Rydberg blockade on a king's graph with vacancies (11 atoms), at detuning Δ = 2

11 atoms sit on a square grid of spacing 1 (dots are empty):
  1  2  3  4
  .  5  6  7
  8  9 10 11
A radius of 1.6 blockades 24 pairs: 1–2, 1–5, 2–3, 2–5, 2–6, 3–4, 3–5, 3–6, 3–7, 4–6, 4–7, 5–6, 5–8, 5–9, 5–10, 6–7, 6–9, 6–10, 6–11, 7–10, 7–11, 8–9, 9–10, 10–11. No such pair may be doubly excited. In units of half the Rabi frequency, H = −Σ σˣᵢ − Δk on the allowed configurations, where k counts excited atoms and Δ = 2. Bound the lowest energy E₀.

Bounds, including those on Hψ/ψ, ⟨k⟩ and the cliques' levels, are rounded outwards (lower ones down, upper ones up). Widths come from the printed bounds.

Keeping the blockade only inside the cliques {1,2,5}, {3,4,6,7}, {8,9}, {10,11} enlarges the space, which can only lower the energy. Each clique is then a superatom whose drive grows as √size, with lowest level −(2 + √(4 + 4×4))/2 > −3.237, −(2 + √(4 + 4×3))/2 = −3 and −(2 + √(4 + 4×2))/2 > −2.733, so E₀ ≥ −3.237 − 3 − 2×2.733 = −11.703.

Off-diagonal elements are ≤ 0, so E₀ ≥ min Hψ/ψ for any ψ > 0 (Barta). The N(k) configurations with k excitations leave at most F(k) atoms free to be excited. Take ψ = 1ᵏ. Then Hψ/ψ (last column) is lowest for an excited set that leaves the most free:
k | N | such a set | its free atoms | F | −k − 2k − F ≥
0 | 1 | {} | {1…11} | 11 | −11
1 | 11 | {1} | {3,4,6…11} | 8 | −11
2 | 31 | {1,8} | {3,4,6,7,10,11} | 6 | −12
3 | 30 | {1,3,8} | {10,11} | 2 | −11
4 | 9 | {1,3,8,10} | {} | 0 | −12
So this ψ gives E₀ ≥ −12.00. From above, ψ = 1.7ᵏ weights the rows by N×2.89ᵏ ≈ 1, 31.8, 259, 724, 628. The unrounded weights give ⟨k⟩ ≥ 3.183, so E₀ ≤ −(2 + 2/1.7)⟨k⟩ ≤ −10.11.

Now let ψ be any function of k. Barta gives E₀ ≥ −11.5 if every ratio r(k) = ψ(k+1)/ψ(k) has F(k)r(k) ≤ 11.5 − 2k − k/r(k−1). Rounding each down:
  r(0) = 11.5/11 → 1.045
  r(1) = (11.5 − 2 − 1/1.045)/8 → 1.067
  r(2) = (11.5 − 4 − 2/1.067)/6 → 0.937
  r(3) = (11.5 − 6 − 3/0.937)/2 → 1.149
and finally 11.5 − 8 − 4/1.149 ≈ 0.019 ≥ 0. This is a tridiagonal eigenproblem with squared off-diagonals (k+1)F(k) = 11, 16, 18, 8. Rayleigh's upper bound replaces F(k) by its mean (k+1)N(k+1)/N(k), giving 11, 2²×31/11 ≈ 11.3, 3²×30/31 ≈ 8.71, 4²×9/30 ≈ 4.80.

Or each excited atom brings its own factor:
atoms | neighbours | factor | true occupation ≈
1, 8 | 1: {2,5} | 1.32 | 0.59
4, 11 | 4: {3,6,7} | 1.27 | 0.58
2, 9 | 2: {1,3,5,6} | 1.3 | 0.20
3, 10 | 3: {2,4,5,6,7} | 1.25 | 0.20
7 | 7: {3,4,6,10,11} | 0.28 | 0.005
5 | 5: {1,2,3,6,8,9,10} | 0.28 | 0.002
6 | 6: {2,3,4,5,7,9,10,11} | 0.28 | 0.002
Of the 82 configurations, none is worse than the first of these three:
  {4,5,11} excited, none free: −6 − 2/1.27 − 1/0.28 ≥ −11.147
  {5,7} excited, none free: −4 − 2/0.28 ≥ −11.143
  none excited, all free: −2×1.32 − 2×1.3 − 2×1.25 − 2×1.27 − 3×0.28 ≥ −11.120
So E₀ ≥ −11.147, against −12.00 with one factor.

Barta's and Rayleigh's bounds, each optimized separately, with parameters counted after symmetry and widths relative to the 2.627 that driving provably gains below −8:
  ψ(k), from the two tridiagonal eigenvalues (4 parameters): [−11.4935, −10.1479], 51%
  a factor per excited atom (7 parameters): [−11.1155, −10.5857], 20%
  × a function of k (10 parameters): [−11.0130, −10.5880], 16%
  × a factor per free atom (15 parameters): [−10.6987, −10.6244], 2.8%
  × pair factors at distance 2 in the blockade graph (27 parameters): [−10.6720, −10.6254], 1.8%
  eigenvector (all 82 configurations): [−10.6271, −10.6270]

Eigenvectors also give E₀ ≥ −9.8515 at Δ = 1.75 and −11.4308 at 2.25. By concavity in Δ, the ground state's ⟨k⟩ lies between 4(10.627 − 9.8515) = 3.102 and 4(11.4308 − 10.627) = 3.2152. So a measurement finds one of the 9 maximum independent sets with probability ≥ ⟨k⟩ − 3 ≥ 0.102 (numerically 0.39).